Onsager's bound for Cm⁴⁸⁺

In atomic units and in the continuum, 48 electrons around a fixed charge 96 have H = Σ (pᵢ²/2 − 96/rᵢ) + Σ 1/rᵢⱼ, with 1128 pairs. Bound the lowest energy E.

Final and intermediate bounds are rounded outwards (lower ones down, upper ones up), with their coefficients rounded in the safe direction. Gaps and percentages come from the printed numbers.

1. Bare shells. The repulsion is positive and can be dropped. The levels −4608/n², with 2n² places each, fill as 2, 8, 18, 20, so E ≥ −4608·(2 + 8/4 + 18/9 + 20/16) ≥ −33410.

2. Screened shells. Let v = δ/(e^(δr) − 1). Lowering the centrifugal 1/r² to v² + δv makes −96v solvable (Eckart), with levels −(96/n − nδ/2)²/2 for all ℓ < n. Once n²δ ≥ 192 a level counts as 0, which is higher. Their filled sum is at least
S = −(96 − δ/2)² − 4(48 − δ)² − 9(32 − 3δ/2)² − 10(24 − 2δ)² = −33408 + 2304δ − 129δ²/2.
A cloud with potential Q(1/r − v) turns p²/2 − 96/r into Q/96 of the screened operator plus 1 − Q/96 of the bare one, and each is filled separately.

3. One kernel for everything. The kernel w = 1/r − v has a positive Fourier transform (Mathieu's inequality), and w(0) = δ/2. So the w-energy of 48 unit charges and a central −Q, self-energies included, isn't negative: Σ 1/rᵢⱼ ≥ QΣ w(rᵢ) − (48 + Q²)δ/4. Here and below, the rows show the best Q from a scan of integers, and a few others.
Q = 24: E ≥ (1/4)S − (3/4)·33410 − (48/4 + 576/4)δ ≥ −33410 + 420δ − 16.13δ², at least −30680 for δ = 13.
Q = 32: E ≥ (1/3)S − (2/3)·33410 − (48/4 + 1024/4)δ ≥ −33410 + 500δ − 21.5δ², at least −30510 for δ = 12.
Q = 48: E ≥ (1/2)S − (1/2)·33410 − (48/4 + 2304/4)δ ≥ −33410 + 564δ − 32.25δ², at least −30950 for δ = 8.7.

4. Onsager's inequality. The kernel (1 − e^(−μr))/r < 1/r is positive definite, and completing its square about a potential u(r)/r with u(0) = 0 gives Σ 1/rᵢⱼ ≥ Σ u(rᵢ)/rᵢ − ½∫(u′² + u″²/μ²)dr − 24μ. For u = Q(1 − rv) the integral term is Q²(δ + δ³/(5μ²))(15 − π²)/36, and (15 − π²)/36 < 1/7. The best μ/δ is near (Q²/420)^(1/3).
Q = 24, μ = 1.1δ: E ≥ (1/4)S − (3/4)·33410 − (576/7 + 576/(35·1.1²) + 48·1.1/2)δ ≥ −33410 + 453.7δ − 16.13δ², at least −30220 for δ = 14.
Q = 36, μ = 1.5δ: E ≥ (3/8)S − (5/8)·33410 − (1296/7 + 1296/(35·1.5²) + 48·1.5/2)δ ≥ −33410 + 626.4δ − 24.19δ², at least −29360 for δ = 13.
Q = 48, μ = 1.8δ: E ≥ (1/2)S − (1/2)·33410 − (2304/7 + 2304/(35·1.8²) + 48·1.8/2)δ ≥ −33410 + 759.3δ − 32.25δ², at least −28950 for δ = 12.
Q = 55, μ = 1.9δ: E ≥ (55/96)S − (41/96)·33410 − (3025/7 + 3025/(35·1.9²) + 48·1.9/2)δ ≥ −33410 + 818.3δ − 36.96δ², at least −28890 for δ = 11.

5. A trial state. For this bound, take the filling 1s² 2p⁶ 2s² 3d¹⁰ 3s² 3p⁶ 4f¹⁴ 4s² 4p⁴, which needn't be the atom's own. Average over determinants and drop exchange. By Newton's theorem each pair repels by at most ⟨1/r⟩ of its later member, so each subshell sees a point charge Z* and can be hydrogenic. Within a nodeless one there is a further factor 1 − C(4n, 2n)/16ⁿ, at most 5/8 for 1s, 0.73 for 2p, 0.78 for 3d and 0.81 for 4f. Some combination of hydrogenic 2p, 3p and 4p is orthogonal to the 2p and 3p already chosen, and serves as 4p with energy at most −Z*²/32; likewise for 2s, 3s, 3p and 4s.
1s²: Z* = 96 − 5/16 = 95.6875, energy −2·95.6875²/2 ≤ −9156
2p⁶: Z* = 96 − 2 − 2.5·0.73 = 92.175, energy −6·92.175²/8 ≤ −6372
2s²: Z* = 96 − 8 − 0.5 = 87.5, energy −2·87.5²/8 ≤ −1914
3d¹⁰: Z* = 96 − 10 − 4.5·0.78 = 82.49, energy −10·82.49²/18 ≤ −3780
3s²: Z* = 96 − 20 − 0.5 = 75.5, energy −2·75.5²/18 ≤ −633
3p⁶: Z* = 96 − 22 − 2.5 = 71.5, energy −6·71.5²/18 ≤ −1704
4f¹⁴: Z* = 96 − 28 − 6.5·0.81 = 62.735, energy −14·62.735²/32 ≤ −1721
4s²: Z* = 96 − 42 − 0.5 = 53.5, energy −2·53.5²/32 ≤ −178
4p⁴: Z* = 96 − 44 − 1.5 = 50.5, energy −4·50.5²/32 ≤ −318
The sum is −25776, and rounding up, E ≤ −25770.

Result: −28890 ≤ E ≤ −25770. Relative to the trial state's total binding, 25770, the gaps are 29.6% (no repulsion), 18.4% (Onsager, one kernel) and 12.1% (Onsager). Screening with Q = 55 closes 59.2% of the first gap.

Uncertified slack: at Q = 55 and δ = 11 the true one-particle levels are 1s² −4314, 2s² −884, 2p⁶ −878, 3s² −286, 3p⁶ −281, 3d¹⁰ −270, 4s² −113, 4p⁶ −110, 4d¹⁰ −102, 4f² −89. They sum to about −22706, against (55/96)S − (41/96)·33410 ≈ −23360, so step 2 loses 654. A numerical mean field with exchange gives −26885, which is 1115 below the trial bound. That leaves 1351 of the gap 3120 to Onsager's step and that estimate's own error.

Second case. Onsager's bound for Es⁵¹⁺. 48 electrons around a fixed charge 99 have H = Σ (pᵢ²/2 − 99/rᵢ) + Σ 1/rᵢⱼ, with 1128 pairs.

1. Bare shells. The levels −9801/(2n²), with 2n² places each, fill as 2, 8, 18, 20, so E ≥ −(9801/2)·(2 + 8/4 + 18/9 + 20/16) = −284229/8 ≥ −35530.

2. Screened shells. Their filled sum is at least
S = −(99 − δ/2)² − 4(99/2 − δ)² − 9(33 − 3δ/2)² − 10(99/4 − 2δ)² = −284229/8 + 2376δ − 129δ²/2.

3. Onsager's inequality. The kernel (1 − e^(−μr))/r < 1/r is positive definite, and completing its square about a potential u(r)/r with u(0) = 0 gives Σ 1/rᵢⱼ ≥ Σ u(rᵢ)/rᵢ − ½∫(u′² + u″²/μ²)dr − 24μ. The best μ/δ is near (Q²/420)^(1/3).
Q = 24, μ = 1.1δ: E ≥ (8/33)S − (25/33)·35530 − (576/7 + 576/(35·1.1²) + 48·1.1/2)δ ≥ −35530 + 453.7δ − 15.64δ², at least −32250 for δ = 15.
Q = 36, μ = 1.5δ: E ≥ (4/11)S − (7/11)·35530 − (1296/7 + 1296/(35·1.5²) + 48·1.5/2)δ ≥ −35530 + 626.4δ − 23.46δ², at least −31360 for δ = 13.
Q = 48, μ = 1.8δ: E ≥ (16/33)S − (17/33)·35530 − (2304/7 + 2304/(35·1.8²) + 48·1.8/2)δ ≥ −35530 + 759.3δ − 31.28δ², at least −30930 for δ = 12.
Q = 56, μ = 2δ: E ≥ (56/99)S − (43/99)·35530 − (3136/7 + 3136/(35·2²) + 48·2/2)δ ≥ −35530 + 825.6δ − 36.49δ², at least −30870 for δ = 11.

4. A trial state.
1s²: Z* = 99 − 5/16 = 98.6875, energy −2·98.6875²/2 ≤ −9739
2p⁶: Z* = 99 − 2 − 2.5·0.73 = 95.175, energy −6·95.175²/8 ≤ −6793
2s²: Z* = 99 − 8 − 0.5 = 90.5, energy −2·90.5²/8 ≤ −2047
3d¹⁰: Z* = 99 − 10 − 4.5·0.78 = 85.49, energy −10·85.49²/18 ≤ −4060
3s²: Z* = 99 − 20 − 0.5 = 78.5, energy −2·78.5²/18 ≤ −684
3p⁶: Z* = 99 − 22 − 2.5 = 74.5, energy −6·74.5²/18 ≤ −1850
4f¹⁴: Z* = 99 − 28 − 6.5·0.81 = 65.735, energy −14·65.735²/32 ≤ −1890
4s²: Z* = 99 − 42 − 0.5 = 56.5, energy −2·56.5²/32 ≤ −199
4p⁴: Z* = 99 − 44 − 1.5 = 53.5, energy −4·53.5²/32 ≤ −357
The sum is −27619, and rounding up, E ≤ −27610.

Result: −30870 ≤ E ≤ −27610. Relative to the trial state's total binding, 27610, the gaps are 28.7% (no repulsion) and 11.8% (Onsager). Screening with Q = 56 closes 58.8% of the first gap.

Uncertified slack: at Q = 56 and δ = 11 the true one-particle levels are 1s² −4601, 2s² −951, 2p⁶ −946, 3s² −312, 3p⁶ −307, 3d¹⁰ −296, 4s² −125, 4p⁶ −121, 4d¹⁰ −113, 4f² −101. They sum to about −24514, against (56/99)S − (43/99)·35530 ≈ −25160, so step 2 loses 646. A numerical mean field with exchange gives −28779, which is 1169 below the trial bound. That leaves 1445 of the gap 3260 to Onsager's step and that estimate's own error.